Masses 1, 2 and 2 with charges 2, 1 and 1 in a 3D trap, at coupling 0.2

In the 3D continuum (ħ = 1), with no exchange symmetry imposed,
H = p₁²/2 + p₂²/4 + p₃²/4 + r₁² + r₂²/2 + r₃²/2 + 0.4/r₁₂ + 0.4/r₁₃ + 0.2/r₂₃.
Bound the lowest energy E.

Final and intermediate bounds are rounded outwards (lower ones down, upper ones up), with their coefficients rounded in the safe direction. Gaps come from the printed bounds.

1. No repulsion. Dropping the positive repulsion leaves independent oscillators, so E ≥ (3/2)(√2 + √2/2 + √2/2) ≥ 4.242.

2. Tangents. By convexity in r², g/r ≥ 3g/(2d) − gr²/(2d³):
d = 1.5: 0.4/r₁₂ ≥ 0.4 − 0.119r₁₂²/2
d = 1.5: 0.4/r₁₃ ≥ 0.4 − 0.119r₁₃²/2
d = 1.5: 0.2/r₂₃ ≥ 0.2 − 0.060r₂₃²/2
The potential is then at least 1 + Σ Kᵢⱼrᵢ·rⱼ/2, with K = [1.762, 0.119, 0.119; 0.119, 0.821, 0.06; 0.119, 0.06, 0.821].

3. A sum of squares. For symmetric B and the mass matrix M, Σ ‖(∇ⱼ + (Br)ⱼ)ψ‖²/(2mⱼ) ≥ 0 says that the kinetic energy plus r·BM⁻¹Br/2 is at least (3/2)Σ Bᵢᵢ/mᵢ. B = [1.32, 0.06, 0.06; 0.06, 1.27, 0.04; 0.06, 0.04, 1.27] leaves
K − BM⁻¹B = [0.016, 0.0005, 0.0005; 0.0005, 0.01015, 0.0056; 0.0005, 0.0056, 0.01015],
which is diagonally dominant, hence nonnegative. Dropping it, E ≥ 1 + (3/2)(1.32 + 1.27/2 + 1.27/2) = 4.885.

4. A Gaussian trial state. In exp(−r·Cr/20), ⟨pᵢ²⟩ = 0.15Cᵢᵢ, and each Cartesian component has the covariance 5C⁻¹. A component of rᵢⱼ has the variance σ² = 5(C⁻¹ᵢᵢ + C⁻¹ⱼⱼ − 2C⁻¹ᵢⱼ), and ⟨1/rᵢⱼ⟩ = √(2/π)/σ. Take C = [13, 1, 1; 1, 13, 1; 1, 1, 13], whose leading minors are 13, 168, 2160, with C⁻¹ = [168, −12, −12; −12, 168, −12; −12, −12, 168]/2160.
Kinetic energy: 0.075(13 + 13/2 + 13/2) = 1.95
Trap: (15/2)(2·168 + 168 + 168)/2160 ≤ 2.3334
Repulsion: √(864/π)·(0.4/√360 + 0.4/√360 + 0.2/√360) ≤ 0.8741
So E ≤ 1.95 + 2.3334 + 0.8741 ≤ 5.158.

Result: 4.885 ≤ E ≤ 5.158. The gap is 29.8% of the trial energy's rise above step 1, 0.916.

Second case. With no exchange symmetry imposed,
H = p₁²/2 + p₂²/4 + p₃²/4 + r₁² + r₂²/2 + r₃²/2 + 1/r₁₂ + 1/r₁₃ + 0.5/r₂₃.

1. No repulsion. As in the last case.

2. Tangents. By convexity in r², g/r ≥ 3g/(2d) − gr²/(2d³):
d = 1.7: 1/r₁₂ ≥ 0.8823 − 0.204r₁₂²/2
d = 1.7: 1/r₁₃ ≥ 0.8823 − 0.204r₁₃²/2
d = 1.7: 0.5/r₂₃ ≥ 0.4411 − 0.102r₂₃²/2
The potential is then at least 2.2057 + Σ Kᵢⱼrᵢ·rⱼ/2, with K = [1.592, 0.204, 0.204; 0.204, 0.694, 0.102; 0.204, 0.102, 0.694].

3. A sum of squares. B = [1.25, 0.11, 0.11; 0.11, 1.16, 0.08; 0.11, 0.08, 1.16] leaves
K − BM⁻¹B = [0.0174, −0.0017, −0.0017; −0.0017, 0.0059, −0.0029; −0.0017, −0.0029, 0.0059],
which is diagonally dominant, hence nonnegative. Dropping it, E ≥ 2.2057 + (3/2)(1.25 + 1.16/2 + 1.16/2) ≥ 5.820.

4. A Gaussian trial state. Take C = [12, 1, 1; 1, 11, 1; 1, 1, 11], whose leading minors are 12, 131, 1420, with C⁻¹ = [120, −10, −10; −10, 131, −11; −10, −11, 131]/1420.
Kinetic energy: 0.075(12 + 11/2 + 11/2) = 1.725
Trap: (15/2)(2·120 + 131 + 131)/1420 ≤ 2.6515
Repulsion: √(568/π)·(1/√271 + 1/√271 + 0.5/√284) ≤ 2.0326
So E ≤ 1.725 + 2.6515 + 2.0326 ≤ 6.410.

Result: 5.820 ≤ E ≤ 6.410. The gap is 27.2% of the trial energy's rise above step 1, 2.168.

Third case. With no exchange symmetry imposed,
H = p₁²/2 + p₂²/4 + p₃²/4 + r₁² + r₂²/2 + r₃²/2 + 2/r₁₂ + 2/r₁₃ + 1/r₂₃.

1. No repulsion. As in the last case.

2. Tangents. By convexity in r², g/r ≥ 3g/(2d) − gr²/(2d³):
d = 1.8: 2/r₁₂ ≥ 1.6666 − 0.343r₁₂²/2
d = 1.8: 2/r₁₃ ≥ 1.6666 − 0.343r₁₃²/2
d = 2: 1/r₂₃ ≥ 0.75 − 0.125r₂₃²/2
The potential is then at least 4.0832 + Σ Kᵢⱼrᵢ·rⱼ/2, with K = [1.314, 0.343, 0.343; 0.343, 0.532, 0.125; 0.343, 0.125, 0.532].

3. A sum of squares. B = [1.12, 0.21, 0.21; 0.21, 0.97, 0.08; 0.21, 0.08, 0.97] leaves
K − BM⁻¹B = [0.0155, −0.00245, −0.00245; −0.00245, 0.01425, 0.0033; −0.00245, 0.0033, 0.01425],
which is diagonally dominant, hence nonnegative. Dropping it, E ≥ 4.0832 + (3/2)(1.12 + 0.97/2 + 0.97/2) ≥ 7.218.

4. A Gaussian trial state. Take C = [11, 2, 2; 2, 9, 1; 2, 1, 9], whose leading minors are 11, 95, 816, with C⁻¹ = [80, −16, −16; −16, 95, −7; −16, −7, 95]/816.
Kinetic energy: 0.075(11 + 9/2 + 9/2) = 1.5
Trap: (15/2)(2·80 + 95 + 95)/816 ≤ 3.2170
Repulsion: √(326.4/π)·(2/√207 + 2/√207 + 1/√204) ≤ 3.5475
So E ≤ 1.5 + 3.2170 + 3.5475 ≤ 8.265.

Result: 7.218 ≤ E ≤ 8.265. The gap is 26.0% of the trial energy's rise above step 1, 4.023.